Moment hierarchy for a compass–Heisenberg-type model on the triangular lattice, K = (1, 1), J = −0.3

Spins 1/2 with Pauli matrices σ = (X, Y, Z) sit on the infinite triangular lattice. Its 2D cell has two sites (A1, A2), and A1(1,0) is A1 shifted by (1,0) cells. Each cell's six bonds form two symmetry classes:
class 1, K₁ = 1: x-bond A1–A1(1,0); y-bond A2–A2(1,0) (making chains)
class 2, K₂ = 1: z-bonds A1–A2, A1–A2(1,0), A1–A2(0,−1), A1–A2(1,−1) (making a connected net)
H = Σ K σᵞᵢσᵞⱼ + J Σ σᵢ·σⱼ counts each bond once, with J = −0.3. Here γ is the bond's own axis. Bound the ground-state energy per site, e.

Bounds and proved ranges are rounded outwards (lower ends down, upper ends up). Gaps and percentages come from the printed numbers.

Let k₁, k₂ be the means of ⟨σᵞσᵞ⟩ over each class and c₁, c₂ those of ⟨σ·σ⟩ over each class. Then e = k₁ + 2k₂ − 0.3 c₁ − 0.6 c₂. A symmetry that permutes the bonds' axes permutes X, Y and Z with them, by a rotation that includes time reversal if the permutation is odd. One bond is diagonal in Bell states, with levels −0.1, −1.3, 0.7, 0.7. Term by term, e ≥ −3 × 1.3 = −3.9000.

Any state bounds e from above. These repeat a unit along the given cell vectors, perhaps with commuting or disjoint gates on top, so that interval arithmetic can evaluate them on the infinite lattice.
optimized unit | repeated by | e ≤
two unentangled spins | (1,0) (0,1) | −1.7 + 10⁻⁶
two spins with 6 commuting gates exp(−iθSᶻSᶻ), one a bond, in local axes | (1,0) (0,1) | −1.8368
one 16-site cluster | (4,0) (1,2) | −1.7994
one 16-site cluster joined by three 4-site gates | (4,0) (1,2) | −1.8332

The matrix ⟨P†Q⟩ over any list of operators is positive semidefinite in every state. A ground state averaged over symmetries keeps its energy, so entries can be equated under translations and 8 point operations, and many vanish or coincide by spin symmetries and time reversal. Optimizing over the remaining entries, or moments, is a semidefinite program, whose dual certificate is verified in interval arithmetic. The list is centred on A1, with 1 included, and reach is the sum of an operator's sites' distances from the centre, in bonds. For example, with A1, A1(1,0), A2, A1(−1,0) as sites 0 to 3, the matrix's real part includes
P \ Q | X₀ | X₁ | X₂ | iZ₀Y₂ | iZ₀Y₃
X₀ | 1 | k₁ | ⟨X₀X₂⟩ | ⟨X₀X₂⟩ | ⟨Y₀Y₃⟩
X₁ | k₁ | 1 | ⟨X₁X₂⟩ | 0 | 0
X₂ | ⟨X₀X₂⟩ | ⟨X₁X₂⟩ | 1 | −k₂ | 0
iZ₀Y₂ | ⟨X₀X₂⟩ | 0 | −k₂ | 1 | ⟨X₀X₂⟩
iZ₀Y₃ | ⟨Y₀Y₃⟩ | 0 | 0 | ⟨X₀X₂⟩ | 1

rung | operators added (how many) | moments | e ≥ | relative gap to −1.8368 | uncertified k₁, k₂, c₁, c₂ | seconds
1 | X, Y, Z to reach 1 (21); H's own bond strings to reach 1 (18) | 16 | −1.9155 | 4.3% | −0.23, −0.89, 0.92, −0.61 | <0.1
2 | X, Y, Z to reach 2 (57); H's own bond strings to reach 3 (90) | 351 | −1.9155 | 4.3% | −0.23, −0.89, 0.92, −0.61 | 0.1
3 | other Pauli strings on bonds to reach 2 (72) | 432 | −1.8761 | 2.1% | −0.19, −0.90, 0.93, −0.65 | 0.2
4 | products of spins two steps apart to reach 2 (189) | 1233 | −1.8573 | 1.1% | −0.17, −0.90, 0.93, −0.67 | 0.9
5 | three-spin products to reach 2 (405) | 1233 | −1.8446 | 0.42% | −0.16, −0.91, 0.94, −0.71 | 2
6 | X, Y, Z to reach 3 (111); H's own bond strings to reach 6 (270); other Pauli strings on bonds to reach 4 (252); products of spins two steps apart to reach 3 (405) | 6872 | −1.8412 | 0.24% | −0.15, −0.92, 0.95, −0.72 | 110
Three-spin products live on connected triples.

Starting from rung 5's −1.8446, each group of operators is either dropped or extended by one shell, and the extensions' gains were used to choose rung 6:
operators | e ≥ if dropped | next reach (how many) | moments | e ≥ if extended
X, Y, Z | −1.8447 | 3 (111) | 2167 | −1.8445
H's own bond strings | −1.8474 | 4 (126) | 1611 | −1.8436
other Pauli strings on bonds | −1.8447 | 3 (180) | 1804 | −1.8435
products of spins two steps apart | −1.8469 | 3 (405) | 2823 | −1.8435
three-spin products | −1.8573 | not run | – | –
Dropping three-spin products costs most, 0.0127 or 163% of that rung's gap. Adding other Pauli strings on bonds gained 0.0394 at first, but only 0.0001 of that is lost by dropping them now.

Rung 6 raises the −3.9000 found by hand to −1.8412, with a separate certificate that isn't printed. So −1.8412 ≤ e ≤ −1.8368, which is 0.1368 to 0.1412 below the unentangled state's −1.7. Diagonalizing 16 sites with periods (4,0) (0,2) gives an uncertified −1.8400. Minimizing and maximizing a mean under rung 5 and e ≤ −1.8368 bounds it too.
symmetry-averaged mean | rung 6, uncertified | best trial state | proved range
k₁ | −0.150 | −0.140 | −0.216 to −0.101
k₂ | −0.919 | −0.926 | −0.950 to −0.869
c₁ | 0.948 | 0.958 | not run
c₂ | −0.719 | −0.737 | −0.806 to −0.599

At other values of J, rung 5 and a state with commuting gates, its repeating unit and angles chosen afresh for each row, give these bounds, beside the rung's uncertified means:
J | e ≥ | e ≤ | relative gap | k₁ | k₂ | c₁ | c₂
−0.9 | −2.5050 | −2.4243 | 3.3% | 0.34 | −0.22 | 0.95 | 0.86
−0.7 | −2.0134 | −1.8934 | 6.3% | 0.17 | −0.38 | 0.90 | 0.57
−0.1 | −1.9765 | −1.9727 | 0.19% | −0.15 | −0.96 | 0.97 | −0.90
0.1 | −2.1668 | −2.1629 | 0.18% | −0.13 | −0.97 | 0.97 | −1.02
0.5 | −2.6714 | −2.6524 | 0.72% | −0.10 | −0.93 | 0.91 | −1.18